Gap of a valence-bond solid of spins 3 and 4

An infinite chain repeats the sites A, B, C, of spins 3, 3, 4. H = Σhᵢ has P(5) + P(6) on AB, P(4) + P(5) + P(6) + P(7) on BC and P(4) + P(5) + P(6) + P(7) on CA, where P(J) projects two neighbours on total spin J. Bound the bulk gap Δ.

All bounds are rounded outwards (lower ones down, upper ones up). The percentage after “at least” comes from the printed bounds, and is rounded down.

The ground state Ω has n = 2, 4, 4 spin-½ singlets on AB, BC, CA, which caps J at 4, 3, 3, and is unique by the AKLT argument. With x = Sᵢ·Sᵢ₊₁:
AB: J = 0, 1, 2, 3, 4, 5, 6 has x = −12, −11, −9, −6, −2, 3, 9, so h = −(x + 12)(x + 11)(x + 9)(x + 6)(x + 2)(5x − 48)/3742200
BC, CA: J = 1, 2, 3, 4, 5, 6, 7 has x = −15, −13, −10, −6, −1, 5, 12, so h = −(x + 15)(x + 13)(x + 10)(10x³ − 178x² + 799x − 1488)/3742200

Upper bounds. The single mode ΣuᵢSᵢᶻΩ is orthogonal to Ω. Sᵢᶻ raises a bond's total spin J by at most 1, so the bond costs K|uᵢ − uᵢ₊₁|², with K the product of the top J's probability, the mean squared matrix element and the first penalty. Correlations are ⟨SᵢᶻSⱼᶻ⟩ = (Sᵢ+1)(Sⱼ+1)/3 times −n/(n+2) for each bond between.
bond | J: probability | squared element | K | −n/(n+2)
AB | 0: 3/35, 1: 8/35, 2: 72/245, 3: 9/35, 4: 33/245 | 4 → 5: 10/9 | 22/147 | −1/2
BC | 1: 3/7, 2: 25/63, 3: 11/63 | 3 → 4: 15/7 | 55/147 | −2/3
CA | 1: 3/7, 2: 25/63, 3: 11/63 | 3 → 4: 15/7 | 55/147 | −2/3
For uᵢ = (−1)ⁱ a cell has energy 176/49 and squared norm 1528/21, so Δ ≤ 66/1337. Multiplying uᵢ by 2, 2, 1 on A, B, C changes these to 1342/147 and 3952/21, so Δ ≤ 0.0486. Optimizing a plane wave that alters Ω's matrix-product tensors on 1, 2 sites (42, 274 parameters, 0.5 s) gives Δ ≤ 0.0485, 0.0285 at a phase per cell of π. On 1 site, waves with Sᶻ = 0, 1, 2 give 0.0485, 0.0485, 0.124.

On three sites the penalized spins of the two bonds overlap by 6j symbols. The lowest sectors of h₁ + h₂ with several states in which both bonds can be penalized:
sites | total spin | bond spins | overlaps | least nonzero level
ABC | 3 | 5,6 × 4,5,6 | [[13√429/462,23/84,√55/132], [√195/66,√55/132,1/132]] | 0.3186
ABC | 4 | 5,6 × 4,5,6,7 | [[5√3003/462,95√273/3276,31√231/2772,√(5/9009)], [5√1365/462,5√15015/4004,√105/308,√91/3003]] | 0.1174
ABC | 5 | 5,6 × 4,5,6,7 | [[5√231/231,5√91/78,13√154/462,√(20/3003)], [5√15/33,5√715/429,√10/33,√39/429]] | (E − 1)²(30492E⁴ − 121968E³ + 150581E² − 57226E + 1183) = 0, E = 0.02191
ABC | 6 | 5,6 × 4,5,6,7 | [[−1/√33,4√26/39,√330/33,√7293/429], [√510/33,2√12155/429,√51/33,√390/429]] | (E − 1)²(E − 2)(1089E² − 2178E + 623) = 0, E = (33 − √466)/33
BCA | 1 | 4 × 4 | [[5/14]] | 9/14
BCA | 2 | 4,5 × 4,5 | [[9/14,√39/21], [√39/21,1/14]] | (588E² − 756E + 143)(588E² − 1596E + 983) = 0, E = (27 − 10√3)/42
BCA | 3 | 4,5,6 × 4,5,6 | [[9/22,13√429/462,√195/66], [13√429/462,23/84,√55/132], [√195/66,√55/132,1/132]] | (3528E³ − 8148E² + 4758E − 143)(3528E³ − 13020E² + 14502E − 5005) = 0, E = 0.03176
BCA | 4 | 4,5,6,7 × 4,5,6,7 | [[−191/770,123√11/770,3√13/22,√15/33], [123√11/770,8779/16380,89√143/5148,√165/429], [3√13/22,89√143/5148,131/2772,√195/3003], [√15/33,√165/429,√195/3003,1/3003]] | (E − 2)(116424E³ − 271908E² + 190518E − 35035)(116424E³ − 426636E² + 499974E − 189761) = 0, E = 0.2870
CAB has the same least levels as ABC.
Over all sectors, listed or not, the nonzero levels are at least 0.0219 on ABC and CAB; 0.0317 on BCA. As H² ≥ Σ(hᵢ + hᵢ₊₁)² − Σhᵢ², and h² is at most its largest weight times h, H² ≥ γH holds with γ, set by AB, equal to 0.0219 + 0.0219 − 1, which is not positive.

Lower bounds. Let εₘ be the least nonzero level of m consecutive terms with open ends. Terms more than 1 apart commute, so their products are ≥ 0, and ‖h‖ ≤ 1. Squaring the block and adding its translates, as Knabe did, then gives Δ ≥ (mεₘ − 1)/(m − 1), which no length below makes positive. More flexibly, a semidefinite program makes Σᵢⱼhᵢhⱼ/(m − |i − j|) − γΣhᵢ/m + Y⊗1 − 1⊗Y ≥ 0 on the block, where Y acts on the excited states of m − 1 terms, within each total spin. Over all translates Y cancels and only distant products are missing, so H² ≥ γH and Δ ≥ γ.
m | largest matrix | εₘ ≥ | its total spin and sites | unknowns in Y | γ | seconds
2 | 7 | 0.0219 | 5, ABC | 10 | fails (≈ −0.94) | 0.2
3 | 41 | 0.0207 | 2, CABC | 328 | fails (≈ −0.12) | 1
4 | 247 | 0.0238 | 5, ABCAB | – | not run | 1

So Δ ≤ 0.0285, and none of these lower bounds is positive. The bound from the best explicit u above is too high by at least 70%.